Weighted clusters for the spin-1/2 ring-exchange model on a modulated simple cubic lattice, J = (0.5, 1, 0.6, 0.5), K = 0.5

Spins 1/2 sit on an infinite simple cubic lattice with a periodic pattern of couplings. Its 3D cell has two sites (A1, A2), and A1(1,0,0) is A1 shifted by (1,0,0) cells. Each cell's six bonds form four symmetry classes:
class 1, J₁ = 0.5: A1–A1(1,0,0), A2–A2(1,0,0) (making chains)
class 2, J₂ = 1: A1–A2(0,1,0) (making dimers)
class 3, J₃ = 0.6: A1–A2(0,0,1) (making dimers)
class 4, J₄ = 0.5: A1–A2, A1–A2(0,1,1) (making chains)
H = Σ J Sᵢ·Sⱼ + K Σ R counts each bond once, with K = 0.5 and ħ = 1. Each cell has a term R on the rings A1–A1(1,0,0)–A2(1,0,0)–A2 and A1–A1(1,0,0)–A2(1,1,1)–A2(0,1,1). It is the cyclic permutation of the four spins plus its inverse. Bound the ground-state energy per site, e.

Bounds are rounded outwards (lower ones down, upper ones up). Unless stated otherwise, gaps and percentages come from the printed numbers.

Let c₁, c₂, c₃, c₄ be the means of ⟨S·S⟩ over each class and r that of ⟨R⟩ over the rings. Then e = 0.5 c₁ + 0.5 c₂ + 0.3 c₃ + 0.5 c₄ + 0.5 r. One bond has S·S = −3/4, 1/4 at total spin 0, 1, with levels −0.375, 0.125 in classes 1 and 4; −0.75, 0.25 in class 2; −0.45, 0.15 in class 3. R lies between −2 and 2. Term by term, e ≥ −2 × 0.375 − (1/2) × 0.75 − (1/2) × 0.45 − 1 = −2.3500.

Any state bounds e from above. These repeat a unit along the given cell vectors, perhaps with commuting or disjoint gates on top, so that interval arithmetic can evaluate them on the infinite lattice.
optimized unit | repeated by | e ≤
four unentangled spins | (1,1,0) (1,0,1) (1,−1,0) | −0.45 + 10⁻⁶
one 16-site cluster | (2,1,1) (2,−1,−1) (0,1,−1) | −0.5730
one 16-site cluster joined by four 4-site gates | (2,1,1) (2,−1,−1) (0,1,−1) | −0.6495

For Anderson's cluster bound, spread one cell's total couplings, 1 for c₁, 1 for c₂, 0.6 for c₃, 1 for c₄ and 1 for r, over the matching terms in a cluster, to make an operator W. Averaged over its symmetry copies, ⟨W⟩ = 2e in the ground state, so e ≥ λ/2 for its lowest eigenvalue λ. The weights can be tuned, and other terms added with weights that cancel over equivalent places, since neither changes that average. These are five of 38 clusters tried with tuned weights, each the best trade-off of bound and simplicity in its size range, except III, picked as a weaker contrast:
I, a class-4 bond with six of its ten neighbours: A1, A2, A1(−1,0,0), A2(−1,0,0), A1(0,−1,0), A2(0,0,1), A1(1,0,0), A2(1,0,0)
II, a class-4 bond with eight of its ten neighbours: A1, A2, A1(0,−1,0), A2(0,1,0), A1(0,0,−1), A2(0,0,1), A1(1,0,0), A1(−1,0,0), A2(1,0,0), A2(−1,0,0)
III, a square with eight of its 16 neighbours: A1, A1(1,0,0), A2(1,0,1), A2(0,0,1), A2, A1(0,−1,0), A1(0,0,1), A2(1,0,0), A1(1,−1,0), A1(1,0,1), A2(0,1,1), A2(1,1,1)
IV, A1 with its six neighbours and six further sites: A1, A2(0,0,1), A2(0,1,0), A1(1,0,0), A1(−1,0,0), A2, A2(0,1,1), A1(0,−1,0), A1(0,0,1), A2(1,0,0), A2(−1,0,0), A2(1,1,1), A2(−1,1,1)
V, A1 with its six neighbours and nine further sites: A1, A2(0,0,1), A2(0,1,0), A1(0,−1,1), A1(1,0,0), A1(−1,0,0), A2, A2(0,1,1), A1(0,−1,0), A1(0,0,1), A1(0,1,0), A1(0,0,−1), A2(1,0,0), A2(−1,0,0), A2(1,1,1), A2(−1,1,1)

The table has certified lower bounds on e, with the number of free weights in brackets. The gap is from a row's best bound to the best trial state's energy, relative to 0.7745, that state's depth below the infinite-temperature energy 0.125.
cluster | sites | bonds by class | equal weights | tuned weights | added pair terms | added four-site terms | gap | seconds
I | 8 | 4+1+1+4 | −1.3130 | −1.2476 (3) | −1.2467 (7) | −1.2459 (15) | 77% | 0.3
II | 10 | 4+2+2+5 | −1.3025 | −1.2045 (2) | −1.2042 (4) | none free | 72% | 0.4
III | 12 | 6+4+2+8 | −1.2315 | −1.2311 (1) | none free | none free | 75% | 0.3
IV | 13 | 6+3+1+8 | −1.0657 | −0.9661 (4) | −0.9605 (13) | not run | 40% | 1
V | 16 | 6+4+3+10 | −1.0680 | −0.9588 (7) | −0.9458 (24) | not run | 38% | 27
On V, tuned weights close 26% of the gap from −1.0680 and added pair terms 3.1%. The 10 sites of II beat the 12 of III by 0.0269.

Number the sites of IV from 1 to 13. Each row's terms share its weight evenly.
for | terms | equal weight | mean in a ground state of that W | tuned weight
c₁ | 1–4, 1–5 | 1/3 | −0.004 | 0.85
c₁ | 6–10, 6–11, 7–12, 7–13 | 2/3 | −0.261 | 0.15
c₂ | 1–3 | 1/3 | −0.264 | 0.79
c₂ | 6–8, 7–9 | 2/3 | −0.399 | 0.21
c₃ | 1–2 | 0.6 | −0.467 | 0.6
c₄ | 1–6, 1–7 | 0.25 | 0.015 | 0.96
c₄ | 2–8, 2–9 | 0.25 | 0.031 | −0.01
c₄ | 4–10, 4–12, 5–11, 5–13 | 0.5 | −0.386 | 0.05
r | 1–4–10–6, 1–4–12–7, 5–1–6–11, 5–1–7–13 | 1 | −1.141 | 1
Equal weights let c₄ be −0.386 on 4–10 but 0.031 on the equivalent 2–8. Tuning gives these two terms the weights 0.013 and −0.0050, and both means become −0.157 in a mixture of the tuned W's lowest states. For total Sᶻ = 1/2, 3/2, 5/2, 7/2, 9/2, W's lowest levels are −1.9323, −1.9323, −1.9301, −1.8361, −1.7140, and no other sector goes below the least of them. With these rounded weights, interval Cholesky factorization proves W ≥ −1.9323, so e ≥ −0.9662. The table's −0.9661 comes from a separate certificate, with the weights tuned to seven decimals.

That optimum still tells apart operators that the lattice makes equivalent. Added terms equalize the sets (a), (b) and (c) in turn, each the best of up to four tried, using six of the nine further free weights.
set | added terms | mean just before its turn | weight
(a) | S·S on 1–8, 1–9 | 0.071 | 0.231
(a) | S·S on 2–6, 2–7 | 0.002 | −0.068
(a) | S·S on 3–6, 3–7 | 0.004 | −0.163
(b) | S·S on 6–7 | −0.059 | −0.07
(b) | S·S on 8–9 | 0.140 | 0.017
(b) | S·S on 10–12, 11–13 | −0.002 | 0.053
(c) | S·S on 2–10, 2–11, 2–12, 2–13 | 0.046 | 0.031
(c) | S·S on 3–10, 3–11, 3–12, 3–13 | 0.045 | 0.05
(c) | S·S on 4–8, 4–9, 5–8, 5–9 | 0.028 | −0.081
The nine earlier weights are now 0.871, 0.129, 0.813, 0.187, 0.6, 0.831, 0.049, 0.12, 1. With this rounding, W ≥ −1.9222, so e ≥ −0.9611, a gain of 0.0051. With unrounded weights, the three steps bring 58%, 34% and 8% of the gain. The table's −0.9605 comes from a separate certificate, with all 13 free weights tuned to seven decimals.

The best lower bound is the table's entry for V with added pair terms, whose certificate isn't printed. So −0.9458 ≤ e ≤ −0.6495, which is 0.1995 to 0.4958 below the unentangled state's −0.45. Diagonalizing 20 sites with periods (2,−1,0) (1,2,0) (1,0,2) gives an uncertified −0.7086.
uncertified mean | optimum of cluster V | best trial state | difference × coefficient in e
c₁ | −0.1414 | −0.0755 | 0.0330
c₂ | −0.2625 | −0.2709 | −0.0042
c₃ | −0.1750 | −0.1652 | 0.0029
c₄ | −0.1553 | −0.0543 | 0.0505
r | −1.2273 | −0.7994 | 0.2140
The last column adds up to 0.2962, which differs from cluster V's gap of 0.2963 owing to rounding.

Retuning cluster IV, without added terms, at other values of K gives these bounds, beside some of its uncertified means:
K | e ≥ | r
−0.1 | −0.6324 | 0.32
0.1 | −0.6225 | −0.23
0.3 | −0.7338 | −1.08
0.7 | −1.2237 | −1.34
0.9 | −1.4963 | −1.38
1.3 | −2.0561 | −1.41
Used as a trial state at another K, the original ground state has energy e + (r)(K − 0.5), which can't be below that row's bound. Since e ≤ −0.6495, K = 1.3 gives r ≥ (−2.0561 + 0.6495)/0.8 ≥ −1.759 and K = 0.1 gives r ≤ (−0.6225 + 0.6495)/(−0.4) ≤ −0.067.